Seven quantum particles joined as a network of 17 bonds: bounds from springs

Seven distinguishable particles of mass 1 move in the two-dimensional continuum at zero total momentum. They are bonded along 14, 15, 16, 17, 24, 25, 26, 27, 34, 35, 36, 37, 46, 47, 56, 57, 67, and H = Σpᵢ²/2mᵢ + Σ_bonds v(r), with ħ = 1. Bound the ground-state energy E for v = √r and v = r⁶.

Bounds are rounded outwards (lower ones down, upper ones up), and the constants in their formulas in the safe direction. Percentages come from the printed numbers.

If the kinetic energy is at least Σap², with each p conjugate to its bond, then E is at least the sum of the lowest levels e(a) of ap² + v. The naive split divides each particle's 1/2m equally among its bonds. Any springs kr²/2 on the bonds give a split that wastes nothing: if their ground state has ⟨r²⟩ = D on a bond, then a = kD²/2 and p = Σₗ⟨rₗ·r⟩pₗ/⟨r²⟩ (optimized Hall–Post). In the tables D, a and e are rounded down in turn, and sums count each bond of a row. For k = 1 the normal modes' z = ω² solve (z − 4)²(z − 5)(z − 7)³ = 0, and are 4, 4, 5, 7, 7, 7, so Σω = ΣD ≈ 14.17.
bonds | naive a | D | a
14, 15, 24, 25, 34, 35 | 1/8 + 1/10 = 9/40 | 0.87191 | 0.38011
16, 17, 26, 27, 36, 37 | 1/8 + 1/12 = 5/24 | 0.83728 | 0.35051
46, 47, 56, 57 | 1/10 + 1/12 = 11/60 | 0.79055 | 0.31248
67 | 1/12 + 1/12 = 1/6 | 0.75592 | 0.28570

For v = √r, scaling gives e(a) ≥ 1.51575 a^(1/5). The best springs obey k ∝ 1/D^(3/4), solved by iteration (0.06 s) and rounded.
bond | naive e | e at k = 1 | tuned k | D | a | e
14 (×6) | 1.124 | 1.24913 | 0.88 | 0.91905 | 0.37164 | 1.24351
16 (×6) | 1.107 | 1.22904 | 0.91 | 0.87555 | 0.34879 | 1.22783
46 (×4) | 1.079 | 1.20113 | 0.96 | 0.81953 | 0.32238 | 1.20865
67 | 1.059 | 1.17980 | 1 | 0.77556 | 0.30074 | 1.19197
Summing over bonds gives E ≥ 18.761 (naive), 20.85334 (k = 1) and 20.85461 (tuned k). Parabolas α + 0.448 kr²/2 that touch v lie above it, so envelope theory gives Σα + Σω ≤ 13.621 + 13.556 × √0.448, and E ≤ 22.695. A Gaussian with variances sD has ⟨H⟩ ≤ 3.3890/s + 17.703 s^(1/4), so E ≤ 20.979 at s = 0.808. Write it as exp(−ρ²/4s). Any function of this hyperradius ρ sees at most −1.1297∇² + 9.6633 √ρ in 12 dimensions, the operator that reproduces those terms, so E ≤ 20.951.
Thus 20.85461 ≤ E ≤ 20.951. Relative to the best upper bound, the three splits fall short by 10%, 0.47% and 0.46%, and the envelope misses by 8.3%. Tuning the springs closes 1% of the gap left at k = 1.

For v = r⁶, scaling gives e(a) ≥ 2.60938 a^(3/4). The best springs obey k ∝ D², solved by iteration (0.06 s) and rounded.
bond | naive e | e at k = 1 | tuned k | D | a | e
14 (×6) | 0.852 | 1.2631 | 1 | 0.88677 | 0.39318 | 1.2956
16 (×6) | 0.804 | 1.1886 | 0.95 | 0.86258 | 0.35342 | 1.1960
46 (×4) | 0.731 | 1.0905 | 0.87 | 0.82515 | 0.29617 | 1.0475
67 | 0.680 | 1.0196 | 0.82 | 0.80128 | 0.26324 | 0.9589
Summing over bonds gives E ≥ 13.540 (naive), 20.0918 (k = 1) and 20.0985 (tuned k). Parabolas α + 2.17 kr²/2 that touch v lie below it, so envelope theory gives Σα + Σω ≥ −6.762 + 13.765 × √2.17, and E ≥ 13.515. A Gaussian with variances sD has ⟨H⟩ ≤ 3.4415/s + 518.24 s³, so E ≤ 21.155 at s = 0.217. Functions of its hyperradius see at most −1.1472∇² + 0.19280 ρ⁶ in 12 dimensions, so E ≤ 20.799.
Thus 20.0985 ≤ E ≤ 20.799. Relative to the best upper bound, the three splits fall short by 35%, 3.4% and 3.4%, and the envelope misses by 35%. Tuning the springs closes under 1% of the gap left at k = 1.